Exactly solvable pieces for the SU(3) Heisenberg model on a five-coordinated hexagonal net, J = (1/2, 1, 3/4)

SU(3) spins, each with three colours, sit on an infinite five-coordinated hexagonal net. Its 3D cell has six sites (A1 to A6), and A6(0,0,−1) is A6 shifted by (0,0,−1) cells. Each cell's 15 bonds form three symmetry classes:
class 1, J₁ = 1/2: A1–A2, A1–A6(0,0,−1), A2–A3, A3–A5(0,0,1), A4–A5, A4–A6 (making chains)
class 2, J₂ = 1: A1–A5, A2–A4, A3–A6 (making dimers)
class 3, J₃ = 3/4: A1–A3(−1,0,−1), A1–A4(0,1,0), A2–A5(0,1,0), A2–A6(1,1,0), A3–A4(1,1,0), A5–A6(1,0,−1) (making chains)
H = Σ J Pᵢⱼ counts each bond once, and Pᵢⱼ swaps two sites' colours. Bound the ground-state energy per site, e.

Decimal bounds are rounded outwards (lower ones down, upper ones up). Gaps and percentages come from the printed numbers.

Let pₖ be the mean of ⟨P⟩ over class k. The classes have 1, 1/2 and 1 bonds per site, so e = (1/2)p₁ + (1/2)p₂ + (3/4)p₃. An operator inequality on a small piece, averaged over its symmetry copies, constrains p₁, p₂ and p₃ in any state. Minimizing e under such constraints gives a lower bound. A piece's sites are numbered as listed. The sum C of all swaps within a set equals Σ (column − row) over the boxes of its Young diagram, which has at most three rows, and subsets' diagrams combine by the Littlewood–Richardson rule. Diagrams are given by row lengths, in the order of the C terms.

Single bonds allow −1 ≤ p₁, p₂, p₃ ≤ 1, so e ≥ −7/4, with the optimum p = (−1, −1, −1).

Stars.
(a) On the four-arm star {A1, A2, A5, A4(0,1,0), A3(−1,0,−1)}, P₁₂+P₁₃+P₁₄+P₁₅ = C(1…5) − C(2…5) has minimum −2, at [2,2,1] [2,2] (C = −2, 0) and [3,1,1] [3,1] (C = 0, 2), and next −1, at [4,1] [4] (C = 5, 6). Its bonds 1–2 (class 1), 1–3 (class 2) and 1–4, 1–5 (class 3) give p₁ + p₂ + 2p₃ ≥ −2, which the last optimum's −4 violates.
(b) On the five-arm star {A1, A2, A5, A4(0,1,0), A6(0,0,−1), A3(−1,0,−1)}, P₁₂+P₁₃+P₁₄+P₁₅+P₁₆ = C(1…6) − C(2…6) has minimum −2, at [3,2,1] [3,2] (C = 0, 2) and [4,1,1] [4,1] (C = 3, 5), and next −1, for example at [2³] [2,2,1] (C = −3, −2). Its bonds 1–2, 1–5 (class 1), 1–3 (class 2) and 1–4, 1–6 (class 3) give 2p₁ + p₂ + 2p₃ ≥ −2, which the last optimum's −5 violates.
By p₂ ≥ −1, (a) and (b), e = (1/8)p₂ + (1/4)(p₁ + p₂ + 2p₃) + (1/8)(2p₁ + p₂ + 2p₃) ≥ −1/8 − 1/2 − 1/4 = −7/8, now at p = (0, −1, −1/2).

Complete multipartite pieces.
(c) On the square {A1, A4, A2, A5} (opposite corners first), P₁₃+P₁₄+P₂₃+P₂₄ = C(1…4) − C(3,4) − C(1,2) has minimum −2, at [2,1,1] [2] [1,1] (C = −2, 1, −1) and [2,2] [2] [2] (C = 0, 1, 1), up to swapping like groups of sites, and next 0, for example at [2,1,1] [1,1] [1,1] (C = −2, −1, −1). Its bonds 1–3, 2–4 (class 1) and 1–4, 2–3 (class 2) give 2p₁ + 2p₂ ≥ −2, which the last optimum's −2 just meets.
They gain nothing, as p = (0, −1, −1/2) still satisfies both inequalities kept for these pieces. The other is 2p₁ + 2p₃ ≥ −2, from equal weights on the square {A1, A5(−1,0,0), A6(0,0,−1), A3(−1,0,−1)} (opposite corners first).

Trial states give upper bounds.
A group of n sites, antisymmetrized in n colours, has P = −1 inside. Between groups of n and m sites with s colours in common, ⟨P⟩ = s/(nm).
Colour {A1, A5} with 1,2, {A2, A4} with 2,3 and {A3, A6} with 1,3, and repeat in every cell. Then p₁ = 1/4, p₂ = −1 and p₃ = 1/4, so e ≤ −3/16 = −0.1875.
Random colours have e = 7/12, and the trial state gains 37/48 on that.

Each row keeps the pieces above it, except in the last column. Gaps run from the exact fractions above to the −3/16 of the trial state, relative to that gain.
pieces added | inequalities kept for these pieces (the strongest for each left side) | e ≥ | gap | e ≥ from these and single bonds
single bonds | 6 | −1.7500 | 203% | −1.7500
stars | 13 | −0.8750 | 89% | −0.8750
complete multipartite pieces | 2 | −0.8750 | 89% | −1.2500
The last column also rests on:
  for complete multipartite pieces, e = (3/4)p₃ + (1/4)(2p₁ + 2p₂) ≥ −3/4 − 1/2 = −5/4
Of the inequalities kept in all rows together, eleven aren't printed above, as no bound in the table needs them.

So −0.8750 ≤ e ≤ −0.1875. The trial state leaves slack 0 in p₂ ≥ −1, 7/4 in (a) and 2 in (b). Multiplied by 1/8, 1/4 and 1/8, that is 0%, 64% and 36% of the gap of 11/16. With e ≤ −3/16, single bonds and the lettered inequalities force p₃ ≤ 0.417.

With unweighted pieces alone, the bound depends on the number of colours as follows:
colours | inequalities that decide | e ≥
2 | p₂ + 2p₃ ≥ −1 (three-arm star); 2p₁ + p₂ + p₃ ≥ −1 (four-arm star) | −1/2
3 | p₂ ≥ −1 (bond); p₁ + p₂ + 2p₃ ≥ −2 (four-arm star); 2p₁ + p₂ + 2p₃ ≥ −2 (five-arm star) | −7/8
4 | p₂ ≥ −1 (bond); p₁ + p₂ + 2p₃ ≥ −3 (four-arm star); 2p₁ + p₂ + 2p₃ ≥ −3 (five-arm star) | −5/4
5 | p₂ ≥ −1 (bond); p₃ ≥ −1 (bond); 2p₁ + p₂ + 2p₃ ≥ −4 (five-arm star) | −3/2
6 or 8 | p₁ ≥ −1 (bond); p₂ ≥ −1 (bond); p₃ ≥ −1 (bond) | −7/4